Branching on symmetry in a 2-RDM bound: 6 electrons in 5 orbitals of vinyl fluoride with its C2–H6 bond stretched to 1.60 Å

Vinyl fluoride (C₂H₃F, SMILES C=CF, with its heavy atoms numbered from the left), with its C2–H6 bond stretched from 1.08 to 1.60 Å. Bond lengths in Å: C1–C2 1.31; C2–F 1.34. We keep 6 electrons in 5 atom-centred combinations of RHF/def2-SVP orbitals, and freeze the other 18. They are 1 = sp(C2→F), 2 = sp(F→C2), 3 = p(F), 4 = p(C1), 5 = p(C2).

H = Σ h_pq E_pq + ½ Σ (pq|rs)(E_pq E_rs − δ_qr E_ps), where E_pq = a_p†a_q + b_p†b_q, and a and b annihilate up and down electrons. Our bounds are for this finite model, defined by these rounded integrals, with h_pq = h_qp, (pq|rs) = (qp|rs) = (rs|pq) and all others zero. All energies are in millihartree.
h11 = −2773, h22 = −4115, h33 = −3540, h44 = −1686, h55 = −2364, h12 = −576, h34 = 1, h35 = −107, h45 = −115
(11|11) = 760, (11|22) = 566, (11|33) = 450, (11|44) = 322, (11|55) = 603, (22|22) = 1174, (22|33) = 891, (22|44) = 240, (22|55) = 406, (33|33) = 918, (33|44) = 218, (33|55) = 348, (44|44) = 603, (44|55) = 340, (55|55) = 634
(12|12) = 20, (13|13) = 7, (14|14) = 2, (15|15) = 56, (23|23) = 89, (25|25) = 2, (35|35) = 3, (45|45) = 7
(11|12) = 38, (11|35) = 6, (11|45) = −18, (22|12) = 17, (22|34) = 5, (22|35) = −1, (22|45) = −10, (33|12) = −2, (33|34) = 5, (33|35) = −9, (33|45) = −7, (44|12) = −4, (44|34) = 5, (44|35) = −4, (44|45) = −10, (55|12) = 10, (55|34) = −1, (55|35) = −3, (55|45) = −11
(12|34) = −1, (12|35) = 6, (12|45) = −1, (13|14) = −1, (13|15) = 11, (13|23) = 6, (13|25) = 2, (14|15) = −6, (14|23) = −2, (15|23) = 17, (15|24) = −1, (15|25) = 2, (23|25) = 3, (34|45) = −1

We want a narrow window on the energy E of the lowest singlet. Does symmetry help more than further positivity conditions? The variational 2-RDM (two-electron reduced density matrix) lower bound, or bootstrap, is a semidefinite program. Its unknowns are the one- and two-body moments (expectation values), and it minimizes ⟨H⟩ under conditions that the true state meets. The moments that it finds, the minimizer, need not be those of any state. They can be taken real, and averaged over spin rotations and the changes of orbitals' signs that leave H unchanged. We start with the sum rules ⟨N⟩ = 6, ⟨E_pq N⟩ = 6⟨E_pq⟩ and ⟨S²⟩ = 0, and with ⟨O†O⟩ ≥ 0 for every O that removes two electrons (the P condition), adds two (Q) or moves one (G). Our plan from the start is to branch on a symmetry. In the first step we compare that with some cheap conditions, and then we set a target for the gap. At each later step we try further conditions, going on to larger ones, up to a limit, if none gains much. We shortlist them by their results, and from that list keep the cheapest that meets the target, or else the cheapest that gains at least nine tenths as much as the best.

For orbital 1, say, α1 = a1†a1, β1 = b1†b1, α1′ = 1 − α1, n1 = E11, m1 = 2 − n1, q1 = n1 − 1, S1 is its spin, and z1 and s1 project on zero and single occupation. A configuration lists the number of electrons in each orbital. The upper bound comes from a trial state, here the lowest singlet eigenvector, at −12203.431. Its main configurations, with their weights rounded down, are 11211 31.9%, 02211 28.5%, 11220 8.3%, 02220 6.7%, 11202 6.0%, 02202 5.9%. Numbers are computed in floating point unless they are called proved. Proved bounds are rounded outwards. Unproved energies and gains can be off by 1 in their last digit, as we round them so that they add up. Working uses the printed numbers, an expectation value given without working uses the unrounded moments, and a 0 may be a small number rounded.

Step 1. P, Q and G give −12204.332, which leaves a gap of 0.901. We show a few of the moments, rounded, in units of 10⁻⁴. We mostly pick ones that differ a lot from the trial state's, or that a test below depends on.
moment | meaning | trial state | minimizer
S1·S2 | spin correlation of sp(C2→F) and sp(F→C2) | −3634 | −3646
S1·S4 | spin correlation of sp(C2→F) and p(C1) | −84 | −157
S1·S5 | spin correlation of sp(C2→F) and p(C2) | 88 | 161
S2·S4 | spin correlation of sp(F→C2) and p(C1) | 81 | 153
S2·S5 | spin correlation of sp(F→C2) and p(C2) | −92 | −164
E23² | a pair from p(F) to sp(F→C2) | −66 | −96
E51² | a pair from sp(C2→F) to p(C2) | −53 | −90
Against the trial state, the minimizer changes the terms of H that move no electrons by −1.27. Among the others, it saves most on moving a pair from p(F) to sp(F→C2) (−0.26), then a pair from sp(C2→F) to p(C2) (−0.21), then two electrons from p(F) and p(C2) to sp(C2→F) and sp(F→C2) (−0.08).

To find the numbered tests, we scan thousands of simple inequalities at the minimizer, and pick a few that it breaks, favouring short ones with a large estimated gain.

Erdahl's T2 condition is ⟨O†O + OO†⟩ ≥ 0 for any sum O of products of a creator followed by two annihilators. The three-body terms cancel.
(1) This tests the amplitude for moving an electron from sp(C2→F) to sp(F→C2) with the T2 operators u = b2†a1a2, v = b1†a1a2 and w = b5†a1a5, writing (u,v) for ⟨u†v + vu†⟩.
(u,u) = ⟨α1α2β2′ + α1′α2′β2⟩ = ⟨½ s2 + ⅔ S1·S2⟩ = ½(4865) + ⅔(−3646) ≈ 1.8
(v,v) = ⟨α1β1′α2 + α1′β1α2′⟩ = ⟨½ s1 + ⅔ S1·S2⟩ = ½(4867) + ⅔(−3646) ≈ 2.8
(w,w) = ⟨α1α5β5′ + α1′α5′β5⟩ = ⟨½ s5 + ⅔ S1·S5⟩ = ½(6731) + ⅔(161) ≈ 3473
(u,v) = ⟨b2†b1 − b2†b1α1 − b2†b1α2⟩ = ⟨−½ E21n2 + ½ E21m1⟩ = −½(6567) + ½(6571) = 2
(u,w) = ⟨−a2†b5†b2a5⟩ = ⟨⅔ S2·S5⟩ = ⅔(−164) ≈ −109
(v,w) = ⟨−a2†b5†b1a5⟩ = ⟨−⅙ E21 − ⅙ E21q5 − ⅓ E51E25⟩ = −⅙(9110) − ⅙(−78) − ⅓(−4647) ≈ 44
For O = 20u − 11v + w, (O,O) = 400(1.8) + 121(2.8) + 3473 − 440(2) + 40(−109) − 22(44) ≈ −1676, which is impossible. The trial state gives 1634.

T1 is like T2, but for products of three annihilators. Braces limit O to some orbitals. Three sets in braces give the orbitals for each of O's three factors. Doublet or quartet limits O to that spin.
A condition's cost is its number of Lagrange multipliers: one for an equation or inequality, and r(r + 1)/2 for each spin block with r rows, which makes 1000 for P, Q and G. Its least eigenvalue is that of its matrix at the current minimizer, in the moments' units, with a row for each distinct product of operators. Its gain is the rise in the bound when we add it and solve again.
To search for good orbitals for a type of condition, we estimate the gains of many choices, solve with up to three of the most promising, and list the best. Other candidates may just take the orbitals of a numbered test. In all we solve with 9 conditions, and list 5.
condition | cost | least eigenvalue | gain
T1 on {3,4,5} | 37 | −3.8 | 0.069
T1 on {2}{1,2}{3,4,5} | 51 | −8.9 | 0.204
quartet T1 | 55 | 0 | 0.000
(1) for every choice of orbitals | 60 | – | 0.104
T2 on {2,4,5}†{2}{1,2,4} | 141 | −8.7 | 0.324

Now consider symmetry. Every term of H changes the number of electrons in {1,2} by an even amount, so an eigenstate can be taken to have a definite parity there, which is that of the number of singly occupied orbitals.
{1,2} is even in the trial state, which requires −s1 + s2 = 0. The minimizer has ⟨−s1 + s2⟩ = −4867 + 4865 = −2, which shows that it mixes in the other parity.

We can ask that a few orbitals have a positive reduced density matrix, with only the electron numbers and spins that the other orbitals can complete. Its higher moments are new unknowns, shared with any other condition on those orbitals.
We can add the density matrix of such a set with both parities, or branch: solve once with only its even states and once with only its odd ones, and take the lower of the two bounds.
orbitals | both parities | even | odd | gain
{1,2} | −12204.328 | −12204.202 | −11685.403 | 0.130
As planned, we branch on {1,2}, which gains less than the best of the conditions above, even though we put a low cap on their cost. The density matrix with both parities already gives 0.004 of that gain. Adding all of T1 instead would gain 0.763 at a cost of 875. The odd branch is already above the trial state, so only the even one needs more work, and its gap is 0.771. We set a target of 0.1. From now on, a density matrix keeps only the states that can occur in that branch.

Step 2.
moment | meaning | trial state | minimizer
S1·S2 | spin correlation of sp(C2→F) and sp(F→C2) | −3634 | −3646
S1·S5 | spin correlation of sp(C2→F) and p(C2) | 88 | 139
S2·S4 | spin correlation of sp(F→C2) and p(C1) | 81 | 133
E23² | a pair from p(F) to sp(F→C2) | −66 | −95
E51² | a pair from sp(C2→F) to p(C2) | −53 | −104

The negative eigenvalues of the whole T2 matrix, over spin orbitals, add up to −649 in those units, with most weight on products of the orbitals 4†12 (6%), 5†12 (5%), 2†45 (5%) and 1†45 (5%).

(2) This tests the amplitude for moving two electrons from sp(C2→F) and sp(F→C2) to p(C1) and p(C2) with the T2 operators u = E42a1, v = E41a2 and w = E15a1.
(u,u) = ⟨½ + ½ q1q2 − ½ q1q4 − ½ q2q4 − 2 S2·S4⟩ = 2166
(v,v) = ⟨½ + ½ q1q2 − ½ q1q4 − ½ q2q4 − 2 S1·S4⟩ = 2701
(w,w) = ⟨½ + ½ q1 + ½ s1 − 2 S1·S5⟩ = 5257
(u,v) = ⟨−¼ − ¼ q1q2 + ¼ q1q4 + ¼ q2q4 − S1·S2 + S1·S4 + S2·S4⟩ = 2429
(u,w) = ⟨E51E42⟩ = 156
(v,w) = ⟨−½ E51E42⟩ = −78
For O = 20u − 18v − w, (O,O) = 400(2166) + 324(2701) + 5257 − 720(2429) − 40(156) + 36(−78) = −11147, which is impossible. The trial state gives 9449. Mixing in 11147/20596 ≈ 54% of the trial state would repair it, so alone it can close at most that much of the gap.

T2′ extends T2 by letting each of its two squares add its own single annihilators, on any of the same orbitals, to O. A triangle inequality says that the probabilities of an occupation pattern on three spin orbitals and of its opposite have a nonnegative sum. A density matrix has a row for each allowed state. Higher moments are chosen to make the least eigenvalue as large as possible, even where kept conditions share them.
We solve with 11 conditions, and list 7.
condition | cost | least eigenvalue | gain
(2) alone | 1 | – | 0.101
(2) with any coefficients | 6 | −15 | 0.106
density matrix of {1,2,5} | 33 | −3.7 | 0.498
T2′ on {4}†{1}{2} | 37 | −3.3 | 0.046
T2 on {2,4,5}†{2}{1,2,4} | 141 | −7.1 | 0.269
doublet T2 on {2,4,5}†{2}{1,4,5} | 171 | −6.0 | 0.251
all triangle inequalities | 240 | 0.02 | 0.000
We keep the density matrix of {1,2,5}, and the gap falls to 0.273.

Step 3. The unit is now 10⁻⁵.
moment | meaning | trial state | minimizer
S1·S3 | spin correlation of sp(C2→F) and p(F) | −79 | −123
S2·S3 | spin correlation of sp(F→C2) and p(F) | 75 | 120
E53 | an electron from p(F) to p(C2) | 23495 | 23585
E43E53 | electrons from p(F) to p(C1) and from p(F) to p(C2) | −1582 | −1190
E43E54 | electrons from p(F) to p(C1) and from p(C1) to p(C2) | −38539 | −38705

The negative eigenvalues of T2 add up to −2216, led by 5†12 (6%), 4†12 (4%), 2†45 (4%) and 3†45 (4%).

(3) This tests the amplitude for moving an electron from p(C1) to p(C2) with the T2 operators u = b3†a3a4, v = b5†a3a4, w = b4†a3a4 and x = b3†a4a5.
(u,u) = ⟨α3β3′α4 + α3′β3α4′⟩ = ⟨½ m3 − z3 + ⅔ S3·S4⟩ = 1086
(v,v) = ⟨α3α4β5′ + α3′α4′β5⟩ = ⟨¼ + ¼ q4 − ¼ q5 − ¼ m3q4 + ¼ m3q5 − ¼ q4q5 + ⅓ S3·S4 + ⅓ S3·S5 + ⅓ S4·S5⟩ = 16394
(w,w) = ⟨α3α4β4′ + α3′α4′β4⟩ = ⟨½ s4 + ⅔ S3·S4⟩ = 32519
(x,x) = ⟨β3′α4α5 + β3α4′α5′⟩ = ⟨¼ − ¼ q4 − ¼ q5 + ¼ m3q4 + ¼ m3q5 + ¼ q4q5 + ⅓ S3·S4 + ⅓ S3·S5 + ⅓ S4·S5⟩ = 14
(u,v) = ⟨b5†b3α3′ − b5†b3α4⟩ = ⟨−⅓ E53 + ½ E53m3 − ⅓ E53q4 − ⅙ E43E54⟩ = −4131
(u,w) = ⟨b4†b3α3′ − b4†b3α4⟩ = ⟨−½ E43n4 + ½ E43m3⟩ = 5869
(u,x) = ⟨a5†a3 − a5†a3β3′ − a5†a3α4⟩ = ⟨⅓ E53 − ½ E53m3 − ⅙ E53q4 + ⅙ E43E54⟩ = −119
(v,w) = ⟨b5†b4α3′ − b5†b4α4⟩ = ⟨−½ E54 + ½ E54m4 + ⅓ E54m3 − ⅙ E53E34⟩ = −23080
(v,x) = ⟨a5†b5†b3a3⟩ = ⟨½ E53²⟩ = 428
(w,x) = ⟨a5†b4†b3a3⟩ = ⟨½ E43E53⟩ = −595
For O = 11u − 10v − 9w + 8x, (O,O) = 121(1086) + 100(16394) + 81(32519) + 64(14) − 220(−4131) − 198(5869) + 176(−119) + 180(−23080) − 160(428) − 144(−595) = −5645, which is impossible. The trial state gives 2549.

We solve with 9 conditions, and list 6.
condition | cost | least eigenvalue | gain
(3) with any coefficients | 10 | −15 | 0.022
quartet T2 on {3,4,5} | 45 | −19 | 0.032
density matrix of {3,4,5} | 49 | −10 | 0.092
doublet T2 on {1,3,4,5}†{4,5}{4,5} | 136 | −1.2 | 0.000
density matrix of {1,2,4,5} | 154 | −8.0 | 0.211
T2′ on {3,4,5}†{4}{3,5} | 192 | −17 | 0.028
We keep the density matrix of {1,2,4,5}, and the gap falls to 0.062.

That meets the target. Without branching, the same additions and the density matrix of {1,2} with both parities would leave 0.062. For comparison, the even branch would leave 0.119 with all of T1 at a cost of 875, or 0.002 with all of T2′ at a cost of 10455.

For the conditions that we kept, the Lagrange multipliers write H as a constant plus terms with nonnegative expectation values (a sum-of-squares certificate, too long to print). Rounding them and the trial state, checking in exact arithmetic and rounding the result outwards proves that the odd branch is at least −11685.404, and that −12203.494 ≤ E ≤ −12203.431.
Evaluating the certificate in the trial state shows where the remaining gap is, rounded so as to add up: 0.007 in P, 0.023 in Q, 0.029 in G and 0.003 in the density matrix of {1,2,4,5}. The other conditions have under 0.001 each.